Combining N-representability conditions on a budget: one C–C σ bond and two C–H σ bonds of the molecule CC=CCC

The molecule C₅H₁₀ (SMILES CC=CCC, with its heavy atoms numbered from the left). Bond lengths in Å: C3–C4 1.50; C4–H11, C4–H12 1.09. We keep 6 electrons in 6 localized RHF/6-31G orbitals, and freeze the other 34. Filled in the mean field: 1 = σ(C3–C4), 2 = σ(C4–H12), 3 = σ(C4–H11). Empty: 4 = σ*(C4–H11), 5 = σ*(C4–H12), 6 = σ*(C3–C4).

H = Σ h_pq E_pq + ½ Σ (pq|rs)(E_pq E_rs − δ_qr E_ps), where E_pq = a_p†a_q + b_p†b_q, and a and b annihilate up and down electrons. Our bounds are for this finite model, defined by these rounded integrals, with h_pq = h_qp, (pq|rs) = (qp|rs) = (rs|pq) and all others zero. Repulsion integrals under 15 were replaced by their mean field. All energies are in millihartree.
h11 = −3013, h22 = −2919, h33 = −2914, h44 = −2081, h55 = −2080, h66 = −2075, h12 = −146, h13 = −145, h14 = −51, h15 = −52, h16 = 337, h23 = −140, h24 = −55, h25 = −351, h26 = 60, h34 = −351, h35 = −55, h36 = 60, h45 = 38, h46 = −46, h56 = −47
(11|11) = 698, (11|22) = 405, (11|33) = 406, (11|44) = 416, (11|55) = 416, (11|66) = 641, (22|22) = 682, (22|33) = 407, (22|44) = 418, (22|55) = 635, (22|66) = 419, (33|33) = 677, (33|44) = 631, (33|55) = 418, (33|66) = 419, (44|44) = 635, (44|55) = 431, (44|66) = 431, (55|55) = 639, (55|66) = 432, (66|66) = 638
(12|12) = 17, (13|13) = 18, (14|14) = 19, (15|15) = 18, (16|16) = 154, (23|23) = 18, (24|24) = 21, (25|25) = 159, (26|26) = 21, (34|34) = 158, (35|35) = 21, (36|36) = 21, (45|45) = 22, (46|46) = 22, (56|56) = 23
(11|12) = 16, (11|13) = 15, (11|25) = 95, (11|26) = −30, (11|34) = 95, (11|36) = −30, (11|45) = −24, (22|12) = 23, (22|15) = 26, (22|16) = −93, (22|23) = 20, (22|34) = 97, (22|35) = 27, (22|46) = 23, (33|13) = 24, (33|14) = 25, (33|16) = −92, (33|23) = 20, (33|24) = 27, (33|25) = 96, (33|56) = 25, (44|13) = 16, (44|14) = 18, (44|16) = −100, (44|24) = 20, (44|25) = 104, (44|56) = 19, (55|12) = 15, (55|15) = 18, (55|16) = −101, (55|34) = 105, (55|35) = 20, (55|46) = 17, (66|25) = 104, (66|26) = −22, (66|34) = 104, (66|36) = −23, (66|45) = −19
(12|15) = 16, (12|26) = −16, (12|56) = −16, (13|14) = 16, (13|36) = −16, (13|46) = −16, (14|36) = −15, (14|46) = −19, (15|26) = −15, (15|56) = −19, (16|25) = −42, (16|34) = −42, (23|24) = 17, (23|35) = 17, (23|45) = 16, (24|35) = 16, (24|45) = 19, (25|34) = 43, (26|56) = 18, (35|45) = 19, (36|46) = 18

What is the best lower bound on the energy E of the lowest singlet that we can find, if the conditions that we add to P, Q and G may cost 1200 in all? The variational 2-RDM (two-electron reduced density matrix) lower bound, or bootstrap, is a semidefinite program. Its unknowns are the one- and two-body moments (expectation values), and it minimizes ⟨H⟩ under conditions that the true state meets. The moments that it finds, the minimizer, need not be those of any state. They can be taken real, and averaged over spin rotations. We start with the sum rules ⟨N⟩ = 6, ⟨E_pq N⟩ = 6⟨E_pq⟩ and ⟨S²⟩ = 0, and with ⟨O†O⟩ ≥ 0 for every O that removes two electrons (the P condition), adds two (Q) or moves one (G).

For orbital 1, say, α1 = a1†a1, β1 = b1†b1, α1′ = 1 − α1, n1 = E11, m1 = 2 − n1, and d1 projects on double occupation. A configuration lists the number of electrons in each orbital. The upper bound comes from a trial state, here the lowest singlet eigenvector, at −10918.600. Its main configurations, with their weights rounded down, are 222000 97.2%, 220200 0.81%, 202020 0.81%, 022002 0.61%, 211110 0.12%, 121101 0.11%. Numbers are computed in floating point unless they are called proved. Proved bounds are rounded outwards. Unproved energies and gains can be off by 1 in their last digit, as we round them so that they add up. Working uses the printed numbers, an expectation value given without working uses the unrounded moments, and a 0 may be a small number rounded.

P, Q and G give −10921.868, which leaves a gap of 3.268. We show a few of the moments, rounded, in units of 10⁻⁵. We mostly pick ones that differ a lot from the trial state's, or that a test below depends on.
moment | meaning | trial state | minimizer
d4 | σ*(C4–H11) doubly occupied | 857 | 996
d6 | σ*(C3–C4) doubly occupied | 659 | 789
m2m3 | holes in σ(C4–H12) times holes in σ(C4–H11) | 187 | 435
m2n5 | holes in σ(C4–H12) times electrons in σ*(C4–H12) | 3585 | 4032
m3n4 | holes in σ(C4–H11) times electrons in σ*(C4–H11) | 3602 | 4048
n5n6 | electrons in σ*(C4–H12) times electrons in σ*(C3–C4) | 145 | 378
E61² | a pair from σ(C3–C4) to σ*(C3–C4) | −15851 | −17079
Against the trial state, the minimizer changes the terms of H that move no electrons by +3.51. Among the others, it saves most on moving a pair from σ(C3–C4) to σ*(C3–C4) (−1.89), then a pair from σ(C4–H11) to σ*(C4–H11) (−1.85), then a pair from σ(C4–H12) to σ*(C4–H12) (−1.85).
With K = n4 + n5 + n6 electrons excited, ⟨K(K − 1)⟩/⟨K⟩ would be 1 for double excitations alone. It is 1.04 in the trial state and 1.34 in the minimizer, whose excitations come in larger bunches.

Erdahl's T1 condition is ⟨O†O + OO†⟩ ≥ 0 for any sum O of products of three annihilators. The three-body terms cancel. T2 is like T1, but for products of a creator followed by two annihilators. The negative eigenvalues of the whole T1 matrix, over spin orbitals, add up to −3463 in those units, with most weight on products of the orbitals 345 (7%), 245 (7%), 235 (7%) and 234 (7%). Those of T2 add up to −16936, led by 5†25 (3%), 6†16 (3%), 4†34 (3%) and 2†25 (3%).

To find the numbered tests, we scan thousands of simple inequalities at the minimizer, and pick a few that it breaks, favouring short ones with a large estimated gain.

(1) This tests the amplitude for moving two electrons from σ(C3–C4) and σ*(C4–H12) to σ(C4–H12) and σ*(C3–C4) with the T2 operators u = b6†a1a6, v = b6†a2a5 and w = b5†a2a6, writing (u,v) for ⟨u†v + vu†⟩.
(u,u) = ⟨α1α6β6′ + α1′α6′β6⟩ = ⟨α6 − α1′α6 + α1′β6 − α6β6⟩ = 834 − 823 + 776 − 789 = −2, which is already impossible
(v,v) = ⟨α2α5β6′ + α2′α5′β6⟩ = ⟨α5 − α2′α5 + α2′β6 − α5β6⟩ = 1042 − 1031 + 113 − 106 = 18
(w,w) = ⟨α2β5′α6 + α2′β5α6′⟩ = ⟨α6 + α2′β5 − α2′α6 − β5α6⟩ = 834 + 985 − 91 − 106 = 1622
(u,v) = ⟨a1†a6†a5a2⟩ = 4
(u,w) = ⟨−a2†b6†b5a1⟩ = −267
(v,w) = ⟨−a6†b6†b5a5⟩ = −240
For O = 4u + 2v + w, (O,O) = 16(−2) + 4(18) + 1622 + 16(4) + 8(−267) + 4(−240) = −1370, which is impossible. The trial state gives 648.

(2) This tests the amplitude for moving two electrons from σ(C4–H12) and σ*(C4–H11) to σ(C4–H11) and σ*(C4–H12) with the T1 operators u = b2a3a4, v = a2b2a5 and w = a3b3a5.
(u,u) = ⟨β2α3α4 + β2′α3′α4′⟩ = ⟨α4 + β2′α3′ − β2′α4 − α3′α4⟩ = 1047 + 125 − 120 − 1035 = 17
(v,v) = ⟨α2β2α5 + α2′β2′α5′⟩ = ⟨α5 + α2′β2′ − α2′α5 − β2′α5⟩ = 1042 + 980 − 1031 − 985 = 6
(w,w) = ⟨α3β3α5 + α3′β3′α5′⟩ = ⟨α5 + α3′β3′ − α3′α5 − β3′α5⟩ = 1042 + 984 − 97 − 121 = 1808
(u,v) = ⟨−a2†a5†a4a3⟩ = 6
(u,w) = ⟨−a5†b3†b2a4⟩ = 310
(v,w) = ⟨a3†b3†b2a2⟩ = 269
For O = 7u + 6v − 2w, (O,O) = 49(17) + 36(6) + 4(1808) + 84(6) − 28(310) − 24(269) = −6351, which is impossible. The trial state gives 1990.

(3) This tests the amplitude for moving two electrons from σ(C3–C4) and σ*(C4–H11) to σ(C4–H11) and σ*(C3–C4) with the T2 operators u = b4†a3a4, v = b4†a1a6 and w = b6†a1a4.
(u,u) = ⟨α3α4β4′ + α3′α4′β4⟩ = ⟨α4 − α3′α4 + α3′β4 − α4β4⟩ = 1047 − 1035 + 989 − 996 = 5
(v,v) = ⟨α1β4′α6 + α1′β4α6′⟩ = ⟨α6 + α1′β4 − α1′α6 − β4α6⟩ = 834 + 104 − 823 − 102 = 13
(w,w) = ⟨α1α4β6′ + α1′α4′β6⟩ = ⟨α4 − α1′α4 + α1′β6 − α4β6⟩ = 1047 − 83 + 776 − 102 = 1638
(u,v) = ⟨a1†a6†a4a3⟩ = 4
(u,w) = ⟨−a3†b6†b4a1⟩ = −254
(v,w) = ⟨−a6†b6†b4a4⟩ = −263
For O = 4u + 3v + w, (O,O) = 16(5) + 9(13) + 1638 + 24(4) + 8(−254) + 6(−263) = −1679, which is impossible. The trial state gives 835.

(4) This tests the amplitude for moving two electrons from σ(C3–C4) and σ*(C4–H11) to σ(C4–H11) and σ*(C3–C4) with the T1 operators u = a1b3a6, v = a3b3a4 and w = a1b1a4.
(u,u) = ⟨α1β3α6 + α1′β3′α6′⟩ = ⟨α6 + α1′β3′ − α1′α6 − β3′α6⟩ = 834 + 109 − 823 − 108 = 12
(v,v) = ⟨α3β3α4 + α3′β3′α4′⟩ = ⟨α4 + α3′β3′ − α3′α4 − β3′α4⟩ = 1047 + 984 − 1035 − 989 = 7
(w,w) = ⟨α1β1α4 + α1′β1′α4′⟩ = ⟨α4 + α1′β1′ − α1′α4 − β1′α4⟩ = 1047 + 763 − 83 − 104 = 1623
(u,v) = ⟨a1†a6†a4a3⟩ = 4
(u,w) = ⟨a6†b3†b1a4⟩ = 254
(v,w) = ⟨a3†b3†b1a1⟩ = 251
For O = 4u + 4v − w, (O,O) = 16(12) + 16(7) + 1623 + 32(4) − 8(254) − 8(251) = −1985, which is impossible. The trial state gives 692.

Braces limit O to some orbitals. Three sets in braces give the orbitals for each of O's three factors. Doublet or quartet limits O to that spin. We can ask that a few orbitals have a positive reduced density matrix, with only the electron numbers and spins that the other orbitals can complete. Its higher moments are new unknowns, shared with any other condition on those orbitals.
A condition's cost is its number of Lagrange multipliers: one for an equation or inequality, and r(r + 1)/2 for each spin block with r rows, which makes 2034 for P, Q and G. Its least eigenvalue is that of its matrix at the current minimizer, in the moments' units, with a row for each distinct product of operators. Its gain is the rise in the bound when we add it and solve again. A density matrix has a row for each allowed state. Higher moments are chosen to make the least eigenvalue as large as possible, even where kept conditions share them.
These are the candidates, each tried on its own. Some come from the tests. The others are of types drawn at random, with any orbitals picked from many choices for a large estimated gain, at this minimizer or at the one with another candidate added.
condition | cost | least eigenvalue | gain
(a) T2 on {1,2} | 39 | 29 | 0.000
(b) density matrix of {3,5,6} | 105 | −3.7 | 0.038
(c) T2 on {4,6}†{1,3}{4,6} | 172 | −102 | 0.499
(d) quartet T1 | 210 | −32 | 0.071
(e) T1 on {2,3,4,5} | 220 | −125 | 0.912
(f) T1 on {1,2,5,6} | 220 | −102 | 0.814
(g) T2 on {5,6}†{5,6}{1,2,5} | 308 | −101 | 0.508
(h) T2 on {2,3,4}†{4,5}{2,3,5} | 681 | −154 | 0.766

Do the gains add? We try some pairs.
conditions | cost | sum of their gains | gain together
(a) and (b) | 144 | 0.038 | 0.038
(a) and (c) | 211 | 0.499 | 0.499
(a) and (d) | 249 | 0.071 | 0.071
(a) and (g) | 347 | 0.508 | 0.508
(b) and (g) | 413 | 0.546 | 0.537
(d) and (g) | 518 | 0.579 | 0.756
(d) and (h) | 891 | 0.837 | 0.883
(e) and (g) | 528 | 1.420 | 1.320
(e) and (h) | 901 | 1.678 | 0.917
(f) and (g) | 528 | 1.322 | 0.814
(f) and (h) | 901 | 1.580 | 1.450
(g) and (h) | 989 | 1.274 | 1.094
Of these pairs, (e) and (h) overlap most, by 0.761. (d) and (g) help each other most, by 0.177.

These are all the combinations that fit the budget and leave no room for another candidate.
conditions | cost | sum of their gains | gain together
(a), (b), (c), (d), (e) and (f) | 966 | 2.334 | 1.912
(a), (b), (c), (d), (e) and (g) | 1054 | 2.028 | 1.657
(a), (b), (c), (d), (f) and (g) | 1054 | 1.930 | 1.416
(a), (b), (c), (e), (f) and (g) | 1064 | 2.771 | 1.837
(a), (b), (c) and (h) | 997 | 1.303 | 1.115
(a), (b), (d), (e), (f) and (g) | 1102 | 2.343 | 1.716
(a), (b), (d) and (h) | 1035 | 0.875 | 0.903
(a), (b), (e) and (h) | 1045 | 1.716 | 0.928
(a), (b), (f) and (h) | 1045 | 1.618 | 1.467
(a), (b), (g) and (h) | 1133 | 1.312 | 1.113
(a), (c), (d), (e), (f) and (g) | 1169 | 2.804 | 1.906
(a), (c), (d) and (h) | 1102 | 1.336 | 1.307
(a), (c), (e) and (h) | 1112 | 2.177 | 1.319
(a), (c), (f) and (h) | 1112 | 2.079 | 1.628
(a), (c), (g) and (h) | 1200 | 1.773 | 1.348
(a), (d), (e) and (h) | 1150 | 1.749 | 0.996
(a), (d), (f) and (h) | 1150 | 1.651 | 1.544
(a), (e), (f) and (h) | 1160 | 2.492 | 1.576
(b), (c), (d) and (h) | 1168 | 1.374 | 1.311
(b), (c), (e) and (h) | 1178 | 2.215 | 1.327
(b), (c), (f) and (h) | 1178 | 2.117 | 1.637
(d), (g) and (h) | 1199 | 1.345 | 1.316
We keep (a), (b), (c), (d), (e) and (f). Adding up the separate gains would have chosen (a), (c), (d), (e), (f) and (g), and lost 0.006.

The gap is now 1.356. What is still wrong with the minimizer?
moment | meaning | trial state | minimizer
m2n5 | holes in σ(C4–H12) times electrons in σ*(C4–H12) | 3585 | 3741
m3n6 | holes in σ(C4–H11) times electrons in σ*(C3–C4) | 185 | 434
n4n6 | electrons in σ*(C4–H11) times electrons in σ*(C3–C4) | 147 | 375
E13E64 | electrons from σ(C4–H11) to σ(C3–C4) and from σ*(C4–H11) to σ*(C3–C4) | 101 | 179
E51E62 | electrons from σ(C3–C4) to σ*(C4–H12) and from σ(C4–H12) to σ*(C3–C4) | 935 | 1726
Against the trial state, the minimizer changes the terms of H that move no electrons by +2.34. Among the others, it saves most on moving two electrons from σ(C3–C4) and σ(C4–H12) to σ*(C4–H12) and σ*(C3–C4) (−0.64), then two electrons from σ(C4–H12) and σ(C4–H11) to σ*(C4–H11) and σ*(C4–H12) (−0.56), then a pair from σ(C4–H11) to σ*(C4–H11) (−0.49).

The negative eigenvalues of T1 add up to −1408, led by 146 (8%), 134 (7%), 346 (7%) and 136 (7%). Those of T2 add up to −6397, led by 3†16 (4%), 1†16 (4%), 4†34 (4%) and 1†34 (4%).

(5) This tests the amplitude for moving two electrons from σ(C4–H11) and σ*(C4–H11) to σ(C3–C4) and σ*(C3–C4) with the T2 operators u = b2†a1b6, v = b2†a3b4 and w = b2†a2b5.
(u,u) = ⟨α1β2′β6 + α1′β2β6′⟩ = ⟨α1′ − α1′β2′ − α1′β6 + β2′β6⟩ = 805 − 105 − 709 + 65 = 56
(v,v) = ⟨β2′α3β4 + β2α3′β4′⟩ = ⟨α3′ − β2′α3′ + β2′β4 − α3′β4⟩ = 1033 − 116 + 60 − 920 = 57
(w,w) = ⟨α2β2′β5 + α2′β2β5′⟩ = ⟨α2′ − α2′β2′ − α2′β5 + β2′β5⟩ = 1026 − 873 − 908 + 963 = 208
(u,v) = ⟨a1†b6†b4a3⟩ = 68
(u,w) = ⟨a1†b6†b5a2⟩ = 40
(v,w) = ⟨a2†b5†b4a3⟩ = −47
For O = 2u − 2v − w, (O,O) = 4(56) + 4(57) + 208 − 8(68) − 4(40) + 4(−47) = −232, which is impossible. The trial state gives 277.

(6) This tests the amplitude for moving two electrons from σ(C4–H11) and σ*(C4–H11) to σ(C3–C4) and σ*(C3–C4) with the T1 operators u = a1a2b6, v = a2b2a5 and w = a2a3b4.
(u,u) = ⟨α1α2β6 + α1′α2′β6′⟩ = ⟨β6 + α1′α2′ − α1′β6 − α2′β6⟩ = 822 + 30 − 709 − 95 = 48
(v,v) = ⟨α2β2α5 + α2′β2′α5′⟩ = ⟨α5 + α2′β2′ − α2′α5 − β2′α5⟩ = 1015 + 873 − 963 − 908 = 17
(w,w) = ⟨α2α3β4 + α2′α3′β4′⟩ = ⟨β4 + α2′α3′ − α2′β4 − α3′β4⟩ = 1028 + 31 − 91 − 920 = 48
(u,v) = ⟨a1†b6†b2a5⟩ = 16
(u,w) = ⟨−a1†b6†b4a3⟩ = −68
(v,w) = ⟨−a5†b2†b4a3⟩ = 17
For O = u − v + w, (O,O) = 48 + 17 + 48 − 2(16) + 2(−68) − 2(17) = −89, which is impossible. The trial state gives 43.

T2′ extends T2 by letting each of its two squares add its own single annihilators, on any of the same orbitals, to O.
Leaving out each addition in turn would lose 0.000, 0.006, 0.196, 0.075, 0.496 and 0.449. So T2 on {1,2} could now be dropped. For comparison, P, Q and G would leave 0.322 with all of T1 at a cost of 2695, or 0.029 with all of T2′ at a cost of 30201.

For the conditions that we kept, the Lagrange multipliers write H as a constant plus terms with nonnegative expectation values (a sum-of-squares certificate, too long to print). Rounding them and the trial state, checking in exact arithmetic and rounding the result outwards proves −10919.957 ≤ E ≤ −10918.600.
Evaluating the certificate in the trial state shows where the remaining gap is, rounded so as to add up: 0.083 in P, 0.084 in Q, 0.504 in G, 0.011 in the density matrix of {3,5,6}, 0.244 in T2 on {4,6}†{1,3}{4,6}, 0.069 in quartet T1, 0.172 in T1 on {2,3,4,5} and 0.189 in T1 on {1,2,5,6}. The other condition has under 0.001.